Inner projections for two particles on a sphere around a magnetic monopole, with Rydberg-dressed repulsion

Two charged particles on a sphere that is pierced evenly by four flux quanta have H = ½(π₁² + π₂²) + V, with V = 50/(1 + r⁶) along the chord r, for unit radius. The π are kinetic momenta, every Landau level is kept, and there is no Zeeman term. E is the lowest level with total angular momentum 0, whose states are spatially symmetric.

Bounds are rounded outwards (lower ones down, upper ones up). Gaps come from the printed numbers.

Write the state as f(r) times the free state in the lowest Landau level. On f, H = 2 + K + V, and means ⟨…⟩ have the weight r⁹ on [0, 2]. Here Krᵏ = ¼k(k + 10) rᵏ − k(k + 8) rᵏ⁻², so Kr² = −20 + 6r² and Kr³ = −33r + (39/4)r³. Its levels are 0, 6, 14, … ⟨Krᵏ⟩ = 0 and ⟨r⟩ = 20/11 give ⟨r²⟩ = 10/3, ⟨r³⟩ = 80/13, ⟨r⁴⟩ = 80/7, ⟨r⁵⟩ = 64/3, ⟨r⁶⟩ = 40, ⟨r⁷⟩ = 1280/17, ⟨r⁸⟩ = 1280/9, ⟨r⁹⟩ = 5120/19, ⟨r¹⁰⟩ = 512, ⟨r¹¹⟩ = 20480/21 and ⟨r¹²⟩ = 20480/11.

Schwarz's inequality gives V ≥ |g⟩⟨g|/⟨g²/V⟩ for any g. Choosing g = (K − ε)f makes this weaker repulsion solvable: it lifts as many of K's levels above ε as the quadratic form G = ⟨fg⟩ + ⟨g²/V⟩ has negative directions. Try f = 1, with Kf = 0 and 1/V = (1 + r⁶)/50:
⟨(1 + r⁶)f²⟩ = ⟨1 + r⁶⟩ = 1 + 40 = 41.
So G = (41/50)ε² − ε, negative from 0 to 1.220. Hence E − 2 ≥ 1.219.

At ε = 1.467, one level must be lifted:
f = 1 − 2.2r² + 0.52r³
g = 42.533 − 17.16r − 9.9726r² + 4.30716r³
⟨fg⟩ ≈ −13.3161
⟨g²/V⟩ ≈ 13.3134.
G ≈ −0.0027 < 0, so E − 2 ≥ 1.467. Bazley's projection on 1, 2, 4, 8 and 16 of K's eigenfunctions gives 1.219, 1.450, 1.46747, 1.4677695 and 1.467771250.

Building f from the first n of 1, r², r³, …, with Rayleigh–Ritz in the same, encloses E − 2. Gaps are relative to V's shift of this level, about 1.47.
n | lower | upper | gap | time
2 | 1.450 | 1.473 | 1.6% | 10 ms
3 | 1.46739 | 1.46800 | 0.041% | 10 ms
4 | 1.46739 | 1.46789 | 0.034% | 10 ms
6 | 1.467760 | 1.467775 | 0.0010% | 20 ms
8 | 1.46777077 | 1.46777134 | 3.9×10⁻⁵% | 40 ms
12 | 1.4677712415 | 1.4677712506 | 6.2×10⁻⁷% | 80 ms
So, with Bazley's lower bound, 3.467771250 ≤ E ≤ 3.4677712506.